Hydrogen in a spherical cavity: hypervirial bounds

In atomic units, H = −½∇² − 1/r acts in the 3D continuum region r < 2, with ψ = 0 at r = 2. Use moments of the density to locate E, the lowest level with ℓ = 2, and its force on the wall at r = R = 2, meaning −∂E/∂R at fixed potential. Levels are counted within that sector.

Bounds, including intermediate ones, are rounded outwards (lower ones down, upper ones up), and the e at which the search starts is rounded down. Gaps come from the printed numbers.

With r = 2x and e = 8E, u = r × (radial function) obeys −u″ + Qu = eu, where Q = 6/x² − 4/x. Let ∫u² dx = 1 and w = u′(1)². For g(0) = 0, the commutator with g∂ + ∂g gives ⟨Dg⟩ = g(1)w, where Dg = ½g‴ + 2(e − Q)g′ − Q′g. So
  g = x: w = 2e + 4⟨1/x⟩
  g = x²: w = 4e⟨x⟩ − 12⟨1/x⟩ + 12
  g = x³: w = 6e⟨x²⟩ − 21 + 20⟨x⟩
  g = x⁴: w = 8e⟨x³⟩ − 24⟨x⟩ + 28⟨x²⟩
  g = x⁵: w = 10e⟨x⁴⟩ − 18⟨x²⟩ + 36⟨x³⟩
  g = x⁶: w = 12e⟨x⁵⟩ + 44⟨x⁴⟩
  g = x⁷: w = 14e⟨x⁶⟩ + 33⟨x⁴⟩ + 52⟨x⁵⟩
  g = x⁸: w = 16e⟨x⁷⟩ + 84⟨x⁵⟩ + 60⟨x⁶⟩
If Dg > 0 inside and g(1) ≤ 0, the two sides have opposite signs, so no level has that e. Dg is linear in e, so checking two energies excludes all between. The windows below are placed knowing the levels, from local-energy bounds.

Removing the wall at r = 2 lowers every level, to the Coulomb level n = 2 + 1 = 3, so E ≥ −1²/(2·3²) ≥ −0.05556. The search therefore starts at e = −1.

g = x − 3x² + 2x³ has g(1) = 0 and
  x·Dg = e(2x − 12x² + 12x³) + 40 − 78x + 40x².
At e = −1 that is 40 − 80x + 52x² − 12x³, whose coefficients of x^j(1 − x)^(3 − j) are 40, 40, 12, 0.
At e = 12 that is 40 − 54x − 104x² + 144x³, which stays above 0.44 on 0 < x < 1, coming closest near x = 0.67.
This excludes −1 ≤ e ≤ 12.

g = 3x + x² − 16x³ + 12x⁴ has g(1) = 0 and
  x·Dg = e(6x + 4x² − 96x³ + 96x⁴) + 348x − 608x² + 336x³.
At e = 12 that is 420x − 560x² − 816x³ + 1152x⁴, which stays above 23x on 0 < x < 1, coming closest near x = 0.70.
At e = 16 that is 444x − 544x² − 1200x³ + 1536x⁴, which stays above 1.9x on 0 < x < 1, coming closest near x = 0.69.
This excludes 12 ≤ e ≤ 16.

g = x − 8x² + 31x³ − 56x⁴ + 45x⁵ − 13x⁶ has g(1) = 0 and
  x·Dg = e(2x − 32x² + 186x³ − 448x⁴ + 450x⁵ − 156x⁶) + 100 − 747x + 1964x² − 2378x³ + 1620x⁴ − 572x⁵.
At e = 16 that is 100 − 715x + 1452x² + 598x³ − 5548x⁴ + 6628x⁵ − 2496x⁶, which stays above 0.094 on 0 < x < 1, coming closest near x = 0.37.
At e = 21 that is 100 − 705x + 1292x² + 1528x³ − 7788x⁴ + 8878x⁵ − 3276x⁶, which stays above 0.073 on 0 < x < 1, coming closest near x = 0.65.
This excludes 16 ≤ e ≤ 21.

g = 2x − 33x² + 238x³ − 906x⁴ + 1878x⁵ − 2117x⁶ + 1218x⁷ − 280x⁸ has g(1) = 0 and
  x·Dg = e(4x − 132x² + 1428x³ − 7248x⁴ + 18780x⁵ − 25404x⁶ + 17052x⁷ − 4480x⁸) + 404 − 5394x + 26504x² − 59172x³ + 67608x⁴ − 52954x⁵ + 39816x⁶ − 16800x⁷.
At e = 39 that is 404 − 5238x + 21356x² − 3480x³ − 215064x⁴ + 679466x⁵ − 950940x⁶ + 648228x⁷ − 174720x⁸, which stays above 1.9 on 0 < x < 1, coming closest near x = 0.22.
At e = 48 that is 404 − 5202x + 20168x² + 9372x³ − 280296x⁴ + 848486x⁵ − 1179576x⁶ + 801696x⁷ − 215040x⁸, which stays above 1.1 on 0 < x < 1, coming closest near x = 0.23.
This excludes 39 ≤ e ≤ 48.

Local-energy bounds show that the lowest level is the only one between e = 21 and 39, with the next Δ ≈ 47.9 higher. For each degree of g, linear programs extend chains of excluded windows inwards from those two values until the steps become small, each aimed part of the way to the known level and checked exactly. On what is left, any g with g(1) = 1 puts w between the extremes of Dg.
degree | new windows | e ≥ | e ≤ | gap/Δ | w ≥ | w ≤ | seconds
4 | 0 | 21 | 39 | 0.38 | 48 | 86 | 0.06
6 | 3 | 22 | 39 | 0.35 | 51 | 86 | 0.1
8 | 9 | 25.6 | 27.6 | 0.042 | 58.0 | 61.9 | 0.3
10 | 12 | 26.55 | 26.72 | 0.0035 | 59.77 | 60.10 | 0.4
12 | 13 | 26.6148 | 26.6238 | 1.9e-4 | 59.893 | 59.912 | 0.6
14 | 14 | 26.61992 | 26.62028 | 7.5e-6 | 59.90345 | 59.90419 | 0.8
The best of these give 3.327490 ≤ E ≤ 3.327535, and the force w/(2R³) = w/16 lies between 3.743965 and 3.744012.

The eigenfunction has e ≈ 26.62, ⟨1/x⟩ ≈ 1.666, ⟨x⟩ ≈ 0.6376 and ⟨x²⟩ ≈ 0.4267 (uncertified), so the first relation reads w ≈ 53.24 + 6.66 ≈ 59.9.